Ground-state bootstrap of coupled anharmonic modes

On the whole of ℝ², with ħ = 1, H = ½(p_x² + p_y²) + V and
  V = x⁴ + 2y² + y⁴ + 0.1x²y².
Bound the ground energy E₀ on both sides.

Bounds, including derived ones, are rounded outwards (lower ones down, upper ones up). Widths, growth factors and percentages come from the printed numbers, and keep two significant digits.

The ground state is invariant under y → −y and x → −x. The partial derivatives of V are
  V_x = 4x³ + 0.2xy²
  V_y = 0.2x²y + 4y³ + 4y
Stationarity, ⟨[H, O]⟩ = 0, gives
  O = xp_x: ⟨p_x²⟩ = 4⟨x⁴⟩ + 0.2⟨x²y²⟩
  O = yp_y: ⟨p_y²⟩ = 0.2⟨x²y²⟩ + 4⟨y⁴⟩ + 4⟨y²⟩
So E₀ = ⟨ε⟩, with ε = 3x⁴ + 0.3x²y² + 3y⁴ + 4y².

Every state has ⟨O†O⟩ ≥ 0, and the ground state also has ⟨O†[H, O]⟩ ≥ 0, as O cannot lower its energy. For O = ∂_x + W, with a polynomial W, these are ⟨P⟩ ≥ 0 and ⟨N⟩ ≥ 0, where
  P = xV_x + W² − W_x, N = ½V_xx − 2WV_x + 0.5|∇W|², and likewise in the other variables.

From below:
  O = ∂_x + 1.3x: P₁ = 4x⁴ + 0.2x²y² + 1.69x² − 1.3
  O = ∂_y + 2.2y: P₂ = 0.2x²y² + 4y⁴ + 8.84y² − 2.2
  ε − 0.5P₁ − 0.5P₂ = x⁴ + 0.1x²y² + y⁴ − 0.845x² − 0.42y² + 1.75
This equals 1.52 + vᵀGv, where the positive pivots of G's Gaussian elimination show that it is a sum of squares:
  v = (y², x², 1), G = [1, 0.05, −0.21; 0.05, 1, −0.4225; −0.21, −0.4225, 0.23], pivots ≈ 1.0, 1.0, 0.016
Hence E₀ ≥ 1.52.

From above:
  O = ∂_x + 2.6x: N₃ = −20.8x⁴ − 1.04x²y² + 6x² + 0.1y² + 3.38
  O = ∂_y + 2.7y: N₄ = −1.08x²y² − 21.6y⁴ + 0.1x² − 15.6y² + 5.645
  −ε − 0.2N₃ − 0.2N₄ = 1.16x⁴ + 0.124x²y² + 1.32y⁴ − 1.22x² − 0.9y² − 1.805
This equals −2.28 + vᵀGv:
  v = (y², x², 1), G = [1.32, 0.062, −0.45; 0.062, 1.16, −0.61; −0.45, −0.61, 0.475], pivots ≈ 1.3, 1.2, 0.022
Hence E₀ ≤ 2.28.

From below:
  O = ∂_x + 1.16x + 0.675x³ + 0.031xy²: P₅ = 0.455625x⁶ + 0.04185x⁴y² + 0.000961x²y⁴ + 5.566x⁴ + 0.27192x²y² − 0.6794x² − 0.031y² − 1.16
  O = ∂_x + 1.16x + 0.674x³ + 0.029xy²: N₆ = −5.392x⁶ − 0.5016x⁴y² − 0.0116x²y⁴ − 7.235758x⁴ − 0.40368x²y² + 0.0004205y⁴ + 8.34552x² + 0.13364y² + 0.6728
  O = ∂_y + 2.18y + 0.03x²y + 0.532y³: P₇ = 0.0009x⁴y² + 0.03192x²y⁴ + 0.283024y⁶ + 0.3308x²y² + 6.31952y⁴ − 0.03x² + 7.1564y² − 2.18
  O = ∂_y + 2.18y + 0.035x²y + 0.53y³: N₈ = −0.014x⁴y² − 0.492x²y⁴ − 4.24y⁶ + 0.0006125x⁴ − 1.0939x²y² − 20.41595y⁴ + 0.1763x² − 7.9738y² + 4.3762
  ε − 0.604P₅ − 0.0511N₆ − 0.606P₇ − 0.0407N₈ = 0.0003337x⁶ + 0.00037876x⁴y² + 0.000693196x²y⁴ + 0.001055456y⁶ + 0.00785830505x⁴ + 0.000445298x²y² + 0.00127855745y⁴ − 0.005093882x² − 0.000349744y² + 1.80922858
This equals 1.808 + 0.001055456y⁶ + Σ vᵀGv:
  v = (y², x², 1), G = [0.00127855745, 0.000222649, −0.000174872; 0.000222649, 0.00785830505, −0.002546941; −0.000174872, −0.002546941, 0.00122858], pivots ≈ 0.0013, 0.0078, 3.9×10⁻⁴
  v = (xy², x³), G = [0.000693196, 0.00018938; 0.00018938, 0.0003337], pivots ≈ 6.9×10⁻⁴, 2.8×10⁻⁴
Hence E₀ ≥ 1.808.

Give weight 1 to x and y and weight 2 to each momentum. Both conditions, for all O up to a total weight, and stationarity, for products of two such O, form a semidefinite program in the moments. Its least and greatest ⟨H⟩ bound E₀, and its duals are checked exactly. The width between the bounds is relative to the zero-point energy, E₀ − min V ≈ 1.82.

constraints | free moments | lower | upper | width | seconds
⟨V⟩ with position moments only | 5 | 0 | none | — | 0.02
weight 2, without ⟨O†[H, O]⟩ ≥ 0 | 5 | 1.53 | none | — | 0.02
weight 2 (8 operators) | 5 | 1.53 | 2.26 | 0.40 | 0.05
weight 3 (16 operators) | 10 | 1.8134 | 1.843 | 0.016 | 0.05
weight 4 (30 operators) | 16 | 1.8155856 | 1.81603 | 2.4×10⁻⁴ | 0.09
weight 5 (50 operators) | 25 | 1.81559481 | 1.81559540 | 3.2×10⁻⁷ | 0.2
weight 6 (80 operators) | 35 | 1.81559483 | 1.81559485 | 1.1×10⁻⁸ | 0.6

Trial states give E₀ ≤ 1.815606 (Hartree product) and E₀ ≤ 1.81559484 (44 oscillator states a variable). The bootstrap's upper bound passes the first at weight 5.

With constraints left out at weight 4, each bound's distance from the opposite end of the best interval, [1.81559483, 1.81559484], grows by the factor in brackets:

restriction | lower | upper
⟨O†O⟩ only without momenta | 1.54 (×30000) | 1.881 (×150)
⟨O†[H, O]⟩ ≥ 0 only to weight 3, stationarity kept | 1.8134 (×240) | 1.843 (×63)
⟨O†O⟩ only to weight 3 | 1.8134 (×240) | 1.8240 (×19)
no O of weight 4 acts on x | 1.8136 (×220) | 1.839 (×54)
no O of weight 4 acts on y | 1.81534 (×28) | 1.8228 (×17)

The same constraints bound other means. The further columns are uncertified.

mean of | certified at weight 4 | a loose optimum at weight 2, without ⟨O†[H, O]⟩ ≥ 0 | Hartree product state
x² | [0.28521, 0.28604] | 0.39 | 0.29
y² | [0.19903, 0.19908] | 0.22 | 0.20
x²y² | [0.05654, 0.05677] | 0.088 | 0.057
x⁴ | [0.22077, 0.22092] | 0.15 | 0.22
p_x² | [0.89444, 0.89500] | 0.64 | 0.89

O = x − 0.09x³ has zero mean, ⟨O[H, O]⟩ ≤ 0.4311 and ⟨O²⟩ ≥ 0.2475, so E₁ − E₀ ≤ 1.742 (diagonalization gives 1.734). The variance of y is at least 0.199, so the dipole sum rule makes its polarizability at least 4 × 0.199² ≥ 0.158. A Gaussian with variances 0.27 and 0.2 gives E₀ ≤ 1.8321, above the best upper bound by 0.91% of the zero-point energy.